Envelope bounds from Coulomb and oscillator tangents

(a) A particle in three dimensions has H = −∇² + V with V = r²/2 + √(r² + 4) (ħ²/2m = 1). E(n, ℓ) is the level with n radial nodes and angular momentum ℓ. Enclose E(0, 2), E(0, 8) and E(2, 1).
(b) As in (a), with V = r² + √(r² + 4).
(c) As in (a), with V = 4r² + √(r² + 4).

Bounds are rounded outwards (lower ones down, upper ones up). Percentage gaps come from the rounded numbers as printed.

(a) Here V′ = r + r/√(r² + 4), and
  (r²V′)′ = 3r² + 2r²(r² + 6)/(r² + 4)^(3/2) ≥ 0
  (V′/r)′ = −r/(r² + 4)^(3/2) ≤ 0
So V is convex in −1/r and concave in r². It lies above each tangent A − Z/r, with levels A − Z²/(2n + 2ℓ + 2)², and below each tangent B + ω²r², with levels B + ω(4n + 2ℓ + 3).

E(0, 2). The best Coulomb contact solves r³V′ = 18, near r = 1.91. At r = 11/6, Z = r²V′ = 1331/216 + 1331√265/9540 and A = V + rV′ = 121/24 + 193√265/795, so E ≥ 121/24 + 193√265/795 − (1331/1296 + 1331√265/57240)² > 7.01. For the oscillator r³V′ = 49/2 near 2.06. At r = 2, ω² = V′/(2r) = 1/2 + √2/8 and B = V − rV′/2 = 3√2/2, so E ≤ 3√2/2 + 7√(1/2 + √2/8) < 7.88.

E(0, 8). The best Coulomb contact solves r³V′ = 162, near r = 3.37. At r = 10/3, Z = r²V′ = 1000/27 + 250√34/153 and A = V + rV′ = 50/3 + 59√34/51, so E ≥ 50/3 + 59√34/51 − (500/243 + 125√34/1377)² > 16.72. For the oscillator r³V′ = 361/2 near 3.47. At r = 7/2, ω² = V′/(2r) = 1/2 + √65/65 and B = V − rV′/2 = 81√65/260, so E ≤ 81√65/260 + 19√(1/2 + √65/65) < 17.53.

E(2, 1). The best Coulomb contact solves r³V′ = 32, near r = 2.21. At r = 7/3, Z = r²V′ = 343/27 + 343√85/765 and A = V + rV′ = 49/6 + 134√85/255, so E ≥ 49/6 + 134√85/255 − (343/216 + 343√85/6120)² > 8.58. For the oscillator r³V′ = 169/2 near 2.85. At r = 3, ω² = V′/(2r) = 1/2 + √13/26 and B = V − rV′/2 = 17√13/26, so E ≤ 17√13/26 + 13√(1/2 + √13/26) < 12.75.

The bounds, and their gap as a share of the state's kinetic energy, are
level | lower | upper | numerical (uncertified) | kinetic energy (uncertified) | gap
E(0, 2) | 7.01 | 7.88 | 7.854 | 2.86 | 30%
E(0, 8) | 16.72 | 17.53 | 17.492 | 7.50 | 11%
E(2, 1) | 8.58 | 12.75 | 12.640 | 5.16 | 81%

(b) Here V′ = 2r + r/√(r² + 4), and
  (r²V′)′ = 6r² + 2r²(r² + 6)/(r² + 4)^(3/2) ≥ 0
  (V′/r)′ = −r/(r² + 4)^(3/2) ≤ 0
So V is convex in −1/r and concave in r².

E(0, 2). The best Coulomb contact solves r³V′ = 18, near r = 1.66. At r = 5/3, Z = r²V′ = 250/27 + 125√61/549 and A = V + rV′ = 25/3 + 86√61/183, so E ≥ 25/3 + 86√61/183 − (125/81 + 125√61/3294)² > 8.61. For the oscillator r³V′ = 49/2 near 1.79. At r = 7/4, ω² = V′/(2r) = 1 + 2√113/113 and B = V − rV′/2 = 177√113/904, so E ≤ 177√113/904 + 7√(1 + 2√113/113) < 9.72.

E(0, 8). The best Coulomb contact solves r³V′ = 162, near r = 2.90. At r = 17/6, Z = r²V′ = 4913/108 + 4913√433/15588 and A = V + rV′ = 289/12 + 361√433/1299, so E ≥ 289/12 + 361√433/1299 − (4913/1944 + 4913√433/280584)² > 21.50. For the oscillator r³V′ = 361/2 near 2.98. At r = 3, ω² = V′/(2r) = 1 + √13/26 and B = V − rV′/2 = 17√13/26, so E ≤ 17√13/26 + 19√(1 + √13/26) < 22.64.

E(2, 1). The best Coulomb contact solves r³V′ = 32, near r = 1.92. At r = 2, Z = r²V′ = 16 + 2√2 and A = V + rV′ = 12 + 3√2, so E ≥ 12 + 3√2 − (2 + √2/4)² > 10.70. For the oscillator r³V′ = 169/2 near 2.46. At r = 5/2, ω² = V′/(2r) = 1 + √41/41 and B = V − rV′/2 = 57√41/164, so E ≤ 57√41/164 + 13√(1 + √41/41) < 16.21.

The bounds, and their gap as a share of the state's kinetic energy, are
level | lower | upper | numerical (uncertified) | kinetic energy (uncertified) | gap
E(0, 2) | 8.61 | 9.72 | 9.693 | 3.80 | 29%
E(0, 8) | 21.50 | 22.64 | 22.610 | 10.1 | 11%
E(2, 1) | 10.70 | 16.21 | 16.129 | 6.95 | 79%

(c) Here V′ = 8r + r/√(r² + 4), and
  (r²V′)′ = 24r² + 2r²(r² + 6)/(r² + 4)^(3/2) ≥ 0
  (V′/r)′ = −r/(r² + 4)^(3/2) ≤ 0
So V is convex in −1/r and concave in r².

E(0, 2). The best Coulomb contact solves r³V′ = 18, near r = 1.21. At r = 5/4, Z = r²V′ = 125/8 + 125√89/1424 and A = V + rV′ = 75/4 + 57√89/178, so E ≥ 75/4 + 57√89/178 − (125/48 + 125√89/8544)² > 14.2. For the oscillator r³V′ = 49/2 near 1.31. At r = 4/3, ω² = V′/(2r) = 4 + 3√13/52 and B = V − rV′/2 = 22√13/39, so E ≤ 22√13/39 + 7√(4 + 3√13/52) < 16.4.

E(0, 8). The best Coulomb contact solves r³V′ = 162, near r = 2.10. At r = 17/8, Z = r²V′ = 4913/64 + 4913√545/34880 and A = V + rV′ = 867/16 + 417√545/2180, so E ≥ 867/16 + 417√545/2180 − (4913/1152 + 4913√545/627840)² > 38.8. For the oscillator r³V′ = 361/2 near 2.16. At r = 11/5, ω² = V′/(2r) = 4 + 5√221/442 and B = V − rV′/2 = 321√221/2210, so E ≤ 321√221/2210 + 19√(4 + 5√221/442) < 41.0.

E(2, 1). The best Coulomb contact solves r³V′ = 32, near r = 1.40. At r = 3/2, Z = r²V′ = 567/20 and A = V + rV′ = 152/5, so E ≥ 152/5 − (567/160)² > 17.8. For the oscillator r³V′ = 169/2 near 1.78. At r = 5/3, ω² = V′/(2r) = 4 + 3√61/122 and B = V − rV′/2 = 97√61/366, so E ≤ 97√61/366 + 13√(4 + 3√61/122) < 28.7.

The bounds, and their gap as a share of the state's kinetic energy, are
level | lower | upper | numerical (uncertified) | kinetic energy (uncertified) | gap
E(0, 2) | 14.2 | 16.4 | 16.39 | 7.18 | 31%
E(0, 8) | 38.8 | 41.0 | 40.94 | 19.4 | 11%
E(2, 1) | 17.8 | 28.7 | 28.65 | 13.3 | 82%